Cutting a C₈H₈ hydrocarbon with one triangle into fragments: lower bounds in the Hubbard model

The molecule is C₈H₈, with the SMILES C=CC=CC=C1C=C1. Its eight carbons, numbered in that order, have one π orbital each, and the eight bonds are 1–2–…–8 and 6–8. The Hamiltonian is H = −t Σ hᵢⱼ + U Σ nᵢ↑nᵢ↓, where hᵢⱼ = Σσ (c†ᵢσ cⱼσ + h.c.) hops along a bond. Here t = 1 and U = 8, so energies are in units of t.

We bound E₀, the lowest energy of this finite lattice model with eight π electrons, using interacting pieces of at most five atoms.

Bounds are rounded outwards (lower ones down, upper ones up). Gaps and percentages come from the printed numbers.

From above, the best determinant found, which breaks spin symmetry with |n↑ − n↓| up to 0.97, gives −1.737 and a Lanczos vector of spin 0 over 4900 determinants gives E₀ ≤ −2.489, with a hopping energy of −4.74. For a lower bound, put xᵢ = nᵢ − 1 and qᵢ = xᵢ²/2. Since Σxᵢ = 0, the on-site terms equal 8Σqᵢ, and any multiple μΣxᵢ can be subtracted. If H is cut into pieces, E₀ is at least the sum of their lowest eigenvalues, each taken over all electron numbers N and spins S (Anderson's bound).

Start with the stars (an atom and its neighbours). A piece that lies inside a larger one is dropped. Each term is shared equally among those of the five pieces that contain it. Here μ = 1.2. Like pieces share a row.

piece | how many | N, S | energy ≥
−h₁₂ − 0.5h₂₃ + 8q₁ + 4q₂ + (8/3)q₃ − 1.2x₁ − 0.6x₂ − 0.4x₃ | 1 | 3, 1/2 | −0.7046
−0.5(h₂₃ + h₃₄) + 4q₂ + (8/3)(q₃ + q₄) − 0.6x₂ − 0.4(x₃ + x₄) | 2 | 3, 1/2 | −0.4581
−0.5(h₃₄ + h₄₅) + (8/3)(q₃ + q₄ + q₅) − 0.4(x₃ + x₄ + x₅) | 1 | 3, 1/2 | −0.4988
−0.5h₅₆ − (h₆₇ + h₆₈ + h₇₈) + (8/3)q₅ + 4q₆ + 8(q₇ + q₈) − 0.4x₅ − 0.6x₆ − 1.2(x₇ + x₈) | 1 | 4, 0 | −1.0592

So E₀ ≥ −0.7046 − 2×0.4581 − 0.4988 − 1.0592 = −3.1788. The pieces' ground states disagree: ⟨h₅₆⟩ is 0.69 in {4, 5, 6} but 1.04 in {5, 6, 7, 8} (the symmetry-averaged trial state has 0.83), and ⟨q₃⟩ is 0.017 in {1, 2, 3} but 0.062 in {2, 3, 4} (the trial state has 0.037). Moving a little of a term to the piece where it contributes the higher energy raises the sum.

The next table tunes the shares, then adds a free-electron piece that spans the whole graph (its minimum is −Σ|one-electron levels|), and then lets overlapping pieces trade terms Sᵢ·Sⱼ, xᵢxⱼ and longer hops that cancel in the sum. Each entry has its own tuned μ.

pieces | how many | atoms in each | equal | tuned | free piece | trades | gap/hopping energy | seconds
bonds | 8 | 2 | −6.730 | −6.628 | −6.054 | −6.054 | 75% | 0.6
stars | 5 | 3–4 | −3.179 | −2.728 | −2.728 | −2.685 | 4.1% | 1.3
connected triples | 7 | 3 | −3.878 | −2.906 | −2.906 | −2.859 | 7.8% | 1.0
connected sets of four | 6 | 4 | −3.825 | −2.606 | −2.606 | −2.579 | 1.9% | 2.5
bonds with all their neighbours | 4 | 4–5 | −3.065 | −2.568 | −2.568 | −2.547 | 1.2% | 2.4

For the bonds with all their neighbours, the three steps remove 86%, 0% and 4% of the equal shares' gap.

Here is a whole certificate on the bonds with all their neighbours, with the shares from the column “trades” rounded. Here μ = 0.07. One piece is left with no terms. A piece's slack is its mean in the trial state less its bound.

piece | copies | N, S | energy ≥ | slack
−h₁₂ − 0.98h₂₃ + 0.01h₂₄ − 0.65h₃₄ + 8q₁ + 7.96q₂ + 6.78q₃ + 0.07q₄ − 0.07x₁ − 0.06x₂ − 0.05x₃ − 0.59x₂x₃ − 1.05x₂x₄ − 1.81x₃x₄ + 0.09S₂·S₃ + 0.35S₂·S₄ − 0.13S₃·S₄ | 1 | 5, 1/2 | −0.848 | 0.012
−0.02h₂₃ − 0.01h₂₄ − 0.1h₃₄ − 0.21h₄₅ + 0.04q₂ + 1.43q₃ + 3.9q₄ + 0.01q₅ − 0.01x₂ − 0.03(x₃ + x₄) + 0.59x₂x₃ + 1.05x₂x₄ + 1.84x₃x₄ + 0.13x₃x₅ + 0.26x₄x₅ − 0.09S₂·S₃ − 0.35S₂·S₄ + 0.04S₃·S₄ + 0.01S₃·S₅ − 0.08S₄·S₅ | 1 | 5, 1/2 | −0.145 | 0.022
−0.25h₃₄ − 0.17h₄₅ − 0.03h₄₆ − 0.02h₅₆ − 0.21q₃ + 3.93q₄ + 0.89q₅ + 0.08q₆ + 0.01x₃ − 0.06x₄ − 0.11x₅ − 0.08x₆ − 0.03x₃x₄ − 0.13x₃x₅ + 1.15x₄x₅ + 0.99x₄x₆ + 0.37x₅x₆ + 0.09S₃·S₄ − 0.01S₃·S₅ − 0.09S₄·S₅ − 0.48S₄·S₆ | 1 | 4, 0 | −0.296 | 0.025
−0.62h₄₅ + 0.03h₄₆ − 0.98h₅₆ − (h₆₇ + h₆₈ + h₇₈) + 0.1q₄ + 7.1q₅ + 7.92q₆ + 8(q₇ + q₈) + 0.02x₄ + 0.04x₅ + 0.01x₆ − 0.07(x₇ + x₈) − 1.41x₄x₅ − 0.99x₄x₆ − 0.37x₅x₆ + 0.17S₄·S₅ + 0.48S₄·S₆ | 1 | 6, 0 | −1.263 | 0.004

So E₀ ≥ −0.848 − 0.145 − 0.296 − 1.263 = −2.552. The slacks add up to 0.063, which is this certificate's gap, and 40% of that lies in the piece on {3, 4, 5, 6}. The best entry in the table of all the cuts gives −2.547 ≤ E₀ ≤ −2.489.